The third electron miniband of a GaAs/AlGaAs superlattice with five layers in 21 nm

At zero in-plane momentum, an electron's envelope u(z) has H = −(d/dz) p (d/dz) + V, with p = (38.1/m) meV nm² for a relative mass m. These model layers repeat without end:

layer | material | d (nm) | V (meV) | m
1 | Al0.3Ga0.7As | 2.5 | 250 | 0.092
2 | GaAs | 8 | 0 | 0.067
3 | Al0.1Ga0.9As | 2 | 85 | 0.075
4 | Al0.3Ga0.7As | 2.5 | 250 | 0.092
5 | GaAs | 6 | 0 | 0.067

Enclose miniband 3 for all Bloch vectors, in meV.

All bounds are rounded outwards (lower ones down, upper ones up). Widths, gaps and percentages come from the printed bounds.

A free (Neumann) cut lets u jump, so it can only lower the levels. A hard (Dirichlet) one forces u = 0, and can only raise them. Neither leaves any dependence on the Bloch vector. Cutting all five interfaces leaves boxes with levels V + p(jπ/d)², from j = 0 if free and j = 1 if hard. Here p ≈ 414, 569, 508, 414, 569 and pπ²/d² ≈ 654, 87.7, 1253, 654, 156. Rounded outwards, the free levels start 0, 0, 85, 87 and the hard ones 88, 156, 351, 624.

Cutting through the middles of layers 1 and 4 leaves two wells.

between layers | lowest free levels ≥ | lowest hard levels ≤
1 and 4 | 32.7, 123.8, 247.7 | 40.7, 159.5, 343.3
4 and 1 | 49.0, 195.6 | 75.6, 307.2

Sorted, these put miniband 3 in [123.8, 159.5] and miniband 4 above 195.6, which proves a gap between them.

Each level is certified by a count. A layer's solution with end values u and w gives ⟨H − E⟩ = a(u² + w²) − 2buw, where q = √(|E − V|/p), a = pq cot qd and b = pq/sin qd (hyperbolic if E < V). Adding these forms gives an exact Schur complement, a cyclic matrix in which neighbouring interfaces couple by −b (the last by +b if u is antiperiodic). So the levels below E number Σ ⌊qd/π⌋, over layers with E > V, plus that matrix's negative pivots (Wittrick–Williams).

By Floquet theory the bottom of miniband 3 is the third periodic level. At E = 135.5, with p and q unrounded in the later columns:

layer | E − V | q | qd | a | b
1 | −114.5 | 0.5258 | 1.315 | 251.6196 | 126.0733
2 | 135.5 | 0.4881 | 3.905 | 289.9988 | −401.4378
3 | 50.5 | 0.3153 | 0.631 | 219.4057 | 271.6484
4 | −114.5 | 0.5258 | 1.315 | 251.6196 | 126.0733
5 | 135.5 | 0.4881 | 2.929 | −1284.9889 | 1314.6291

From the interface before layer 1, the diagonal is −1033.3693, 541.6184, 509.4045, 471.0253, −1033.3693 and the corner entry −1314.6291. These rounded entries have pivots −1033, 557, 220, 136, 0.033, of the same signs as the exact ones, so the count is 1 + 1 = 2 and the bottom is above 135.5.

The top of miniband 3 is the third antiperiodic level. At E = 144.2:

layer | E − V | q | qd | a | b
1 | −105.8 | 0.5054 | 1.264 | 245.66 | 128.59
2 | 144.2 | 0.5036 | 4.029 | 233.40 | −369.42
3 | 59.2 | 0.3414 | 0.683 | 213.25 | 274.86
4 | −105.8 | 0.5054 | 1.264 | 245.66 | 128.59
5 | 144.2 | 0.5036 | 3.021 | −2371.08 | 2388.31

From the interface before layer 1, the diagonal is −2125.42, 479.06, 446.65, 458.91, −2125.42 and the corner entry 2388.31. These rounded entries have pivots −2125, 487, 166, 4.7, −145, of the same signs as the exact ones, so the count is 1 + 2 = 3 and the top is below 144.2.

Bisecting on the same count gives the levels for each choice of cut:

cut at | bottom ≥ | top ≤ | excess over the last row's width | time
every interface | 85 | 351 | 2982% | –
every barrier | 123.8 | 159.5 | 314% | 0.4 s
middle of layer 1 only | 129.4 | 151.6 | 157% | 72 ms on average
middle of layer 2 only | 63.7 | 162.1 | 1040% | –
middle of layer 3 only | 123.2 | 184.1 | 606% | –
middle of layer 4 only | 132.5 | 146.9 | 67% | –
middle of layer 5 only | 62 | 217 | 1696% | –
no cut | 135.50 | 144.13 | – | 65 ms

The free cut in layer 1 loses about 6.1 at the bottom. Adding γu² just after it and subtracting γu² just before it changes nothing in the uncut crystal, but makes the bound 133.75 at γ = 81, 135.49 at γ = 160 and 105.30 at γ = 320 meV nm. These γ are chosen from the uncut crystal's edge state, as about half, once and twice its p(du/dz)/u ≈ 161 there.

With no cut, the bottom is also at most 135.51 and the top at least 144.12, so the width lies in [8.61, 8.63]. Miniband 2 ends in [62.94, 62.95], so the gap below lies in [72.55, 72.57]. Miniband 4 starts in [217.19, 217.20], so the gap above lies in [73.06, 73.08].